The best order of 4 unequal inverse-square repellers on a ring

4 classical particles move on a circle of radius 1: 1 of kind A (charge q = 1), 1 of kind B (charge q = 4), 1 of kind C (charge q = 6) and 1 of kind D (charge q = 9). A pair at chord distance r adds qq′/r². Find the order in the ground state, and enclose its energy E₀.

Bounds, including the cost of other orders, are rounded outwards (lower ones down, upper ones up) after allowing for numerical error, which can move even a round value, and the closest rival's energy is rounded down and its slack up. Percentages come from the printed bounds.

Clusters first. Each pair is best off diametrically opposite, which gives AB 1 × 1, AC 1 × 1.5, AD 1 × 2.25, BC 1 × 6, BD 1 × 9, CD 1 × 13.5. So E₀ ≥ 33.25. The sum of a triple's three such pair energies has the minimum (certified as below) ABC 10.364 (×1), ABD 14.605 (×1), ACD 20.250 (×1), BCD 37.337 (×1). Each pair lies in 2 triples, and dividing the total by 2 gives E₀ ≥ 41.27.

In a fixed cyclic order a pair's angle θ stays between 0 and 2π, and with r = 2 sin(θ/2) its energy has a second derivative of at least (1/8)qq′. Under shifts δ with Σqδ = 0, the pairs' Taylor terms ½ × (1/8)qq′(δ − δ′)² add up to (5/4)Σqδ², as Σq = 20. So trial angles with net torques G (per radian) bound their whole order by E ≥ E_trial − Σ (1/5)G²/q. Take ACBD at 0, 72, 169, 279 degrees. For each later particle, a row gives the distance, the pair energy and the torque on that particle, each calculated from the angles.
A₁ | 1.176, 4.3416, 5.976 | 1.991, 1.0093, 0.097 | 1.299, 5.3345, −6.246
C₂ | 1.498, 10.6964, 9.463 | 1.945, 14.2781, −3.428
B₃ | 1.638, 13.4126, 9.392
particle | G | slack
A₁ | 0.173 | 0.00599
C₂ | −0.059 | 0.000116
B₃ | 0.168 | 0.00141
D₄ | −0.282 | 0.00177
The rows' pair energies sum to 10.6854 + 24.9745 + 13.4126. The minimum for ACBD is therefore in [49.0632, 49.0726].

trial for ACBD | lower | upper | gap/E₀
equal spacing | 42.9 | 52.1 | 19%
equilibrium rounded to 5° | 48.96 | 49.12 | 0.33%
equilibrium rounded to 1° | 49.0632 | 49.0726 | 0.019%
equilibrium rounded to 0.1° | 49.071303 | 49.071347 | 9.0×10⁻⁵%
Measured from the final upper bound, the cluster bounds leave 32% and 16%.

The closest rival, ABCD, taken at 0, 62, 159, 280, has the torques −0.072, 0.277, −0.332, 0.127, so it can't go below its energy less its slack, 49.351 − 0.009 = 49.342. Certifying all 3 orders (up to rotation and reflection) at their equilibria, in interval arithmetic, took under 0.01 s.
rank | order | spacings, each to the nearest degree | E, at least
1 | ACBD | 72, 97, 110, 81 | 49.071337
2 | ABCD | 62, 96, 121, 80 | 49.350
3 | ABDC | 61, 108, 121, 69 | 49.528
The first equilibrium's energy is at most 49.071338. So 49.071337 ≤ E₀ ≤ 49.071338, and the ground state is ACBD. Any inequivalent order costs at least 0.27 more, about 0.55% of E₀.